Error bounds on the dipole moment μ_z of 1,10-phenanthroline

1,10-Phenanthroline, C₁₂H₈N₂, has the SMILES c1cnc2c(c1)ccc1cccnc12, whose order numbers its heavy atoms. It is held planar, with these (y, z) in Å and their images under y → −y: C1 (3.48, 0.54), C2 (2.70, 1.71), N3 (1.38, 1.73), C4 (0.73, 0.54), C5 (1.42, −0.71), C6 (2.83, −0.68), C7 (0.68, −1.94). Hydrogens lie on the outer bisectors, with C–H = 1.09 Å. Ĥ is the Coulomb Hamiltonian of 6 of its 14 valence π electrons (88 electrons in all are frozen) in 10 orbitals: π₅² π₆² π₇² of Hartree–Fock (RHF) in 6-31G, and the 7 virtual π combinations closest to the STO-3G space. Its rounded integrals define a finite-basis problem, not the continuum one. Energies are in mEh, with totals counted from E(RHF) = −567.760 Eh. The Fock levels are π₅ −390 (15% each on N13 and N3), π₆ −319 (18% each on C1 and C11), π₇ −303 (19% each on C7 and C8), π₈ 144 (15% each on C7 and C8), π₉ 150 (14% each on C1 and C11), π₁₀ 223 (16% each on C12 and C2), π₁₁ 260 (19% each on C14 and C4), π₁₂ 326 (22% each on C7 and C8), π₁₃ 417 and π₁₄ 501 (13% each on C14 and C4). Percentages are uncertified weights of orbitals on atoms and, below, of vectors in excitations i → a of the RHF determinant (only the largest are listed).

ψ is the lowest of 2510 ¹A₁ states (in C₂v), and A is the dipole moment μ_z, Σqz over all charges q, about the centre of nuclear charge (in D). Operators are projected on these states. Enclose ⟨A⟩ in ψ from the means E, a and standard deviations σ, Δ of Ĥ, A in trial states φ: configuration interaction truncated by excitation rank. A sharp floor under the second level may be used. Bounds are rounded outwards. Widths are taken from the printed bounds; other table entries, intermediate steps and diagnostics use unrounded values.

As an exception, ratios quoted in the text come from the printed numbers. Bounds on sin θ and the margin after ± are rounded up, and the worst-case cos θ down.

The one-electron matrix of A has the rounded eigenvalues −7.51, −6.72, −4.3, …, 4.11, 5.98, 10.04, and the frozen electrons add −5.93. Filling the unrounded ones from either end with 3 pairs gives A₋ = −43 ≤ A ≤ A₊ = 34.4. Shell by shell, RHF gives −5.926 (frozen electrons) − 2×0.913 (π₅) − 2×0.599 (π₆) + 2×2.463 (π₇) ≈ −4.02. The determinant's Δ² = 2×3.94² (π₆ → π₈) + 2×3.15² (π₇ → π₉) + 2×3.01² (π₅ → π₁₁) + 2×2.36² (π₇ → π₁₀) + 2×0.756² (π₅ → π₈) + … ≈ 9.07², and its σ² = 199² is 8.5% π₆ π₇ → π₈ π₉, 6.0% π₅ π₇ → π₈ π₁₀ and 5.2% π₅ π₆ → π₉ π₁₀. The second ¹A₁ level (48% π₇ → π₉), rounded down, is β = 204. A verified Cholesky factorization of Ĥ − β plus a rank-one term proves that only ψ lies below it (this step needs the whole matrix, and is not timed below).

Write ψ = φ cos θ + χ sin θ, with χ ⊥ φ. Any admixture of levels above β adds to the spread of φ's energy, so (Temple, Eckart) tan θ ≤ σ/(β − E), which for CISD is 56.82/(204 + 42.4): at worst, sin θ = 0.225 and cos θ = 0.9743. If B ⪰ 0 has mean b in φ, Cauchy–Schwarz gives ⟨B⟩ ≥ ⟨ψ|B|φ⟩²/b ≥ (b cos θ − Δ sin θ)²/b for a positive bracket (Weinhold). Here a = −4.09 and Δ = 8.029. For B = A + 43 the bracket is 38.91×0.9743 − 8.029×0.225 = 36.10, so ⟨A⟩ ≥ −43 + 36.10²/38.91 ≈ −10. For B = 34.4 − A the bracket is 38.49×0.9743 − 8.029×0.225 = 35.69, so ⟨A⟩ ≤ 34.4 − 35.69²/38.49 ≈ 2. Without Δ, the bound a ± (A₊ − A₋) sin θ = −4.09 ± 17.4 is 3.2 times as wide.

The same steps for each trial state, with the milliseconds taken to find it, give:
φ | dimension | ms | E | σ | a | Δ | sin θ ≤ | lower | upper
RHF | 1 | <0.1 | 0.0 | 199 | −4.02 | 9.07 | 0.698 | −31.1 | 22.7
CISD | 133 | 2 | −42.4 | 56.8 | −4.09 | 8.03 | 0.225 | −9.5 | 1.3
CISDT | 600 | 48 | −43.4 | 43.6 | −4.08 | 7.96 | 0.174 | −8.0 | −0.2
CISDTQ | 1518 | 640 | −44.5 | 7.79 | −4.09 | 7.90 | 0.0314 | −4.7 | −3.5
CISDTQ5 | 2256 | 2900 | −44.5 | 3.85 | −4.09 | 7.90 | 0.0155 | −4.35 | −3.83

Every interval contains the RHF value, −4.023, so the direction of the correlation shift is not decided. ⟨A⟩ is negative, as CISDT is the first to prove. The width at CISDTQ5 is 8.1 times 0.0642, the distance from RHF's −4.0232 to the uncertified true −4.0874.

Diagonalization (uncertified) gives E₀ = −44.55 and ⟨A⟩ = −4.087, and locates the slack. For some of the trial states, the table compares the bound on sin θ that an exact E₀ would allow with the true value, and then shows what the error χ is made of and how much it changes ⟨A⟩:
φ | E − E₀ | Eckart's √((E − E₀)/(β − E₀)) | true sin θ | χ | unsigned cosine of χ and (A − a)φ | linear term, sin 2θ ⟨χ, Aφ⟩ | ⟨A⟩ − a
CISD | 2.1 | 0.093 | 0.040 | 46% quadruples | 0.0092 | 0.0060 | 0.0037
CISDT | 1.2 | 0.069 | 0.028 | 93% quadruples | 0.011 | −0.0051 | −0.0062
CISDTQ | 0.026 | 0.011 | 0.0035 | 77% 5-fold excitations | 0.0071 | 0.00039 | 0.00034
CISDTQ5 | 0.0059 | 0.0049 | 0.0016 | 98% 6-fold excitations | 0.0025 | −6.2×10⁻⁵ | −6.7×10⁻⁵

At CISDT, the bound on sin θ is 6.2 times the truth: it allows for an error only 249 above E₀, while the root-mean-square excitation is 1530. For CISDT, (A − a)φ is 91% singles and χ mainly quadruples, and taking the two as parallel overstates the linear term 91-fold.

With CISDTQ5's sin θ ≤ 0.0155, other observables are bounded too:
observable | range | RHF | a | Δ | lower | upper
electric field gradient at N13, Σq(3x² − r²)/r⁵ over all other charges q, about that nucleus, averaged over its C₂v images (in a.u.) | [−2.41, 1.73] | 0.815 | 0.805 | 0.777 | 0.780 | 0.830
quadrupole moment Θ_xx, ½Σq(3x² − r²) over all charges q, about the centre of nuclear charge (in ea₀²) | [−49.5, 37] | −13.09 | −12.96 | 10.1 | −13.29 | −12.63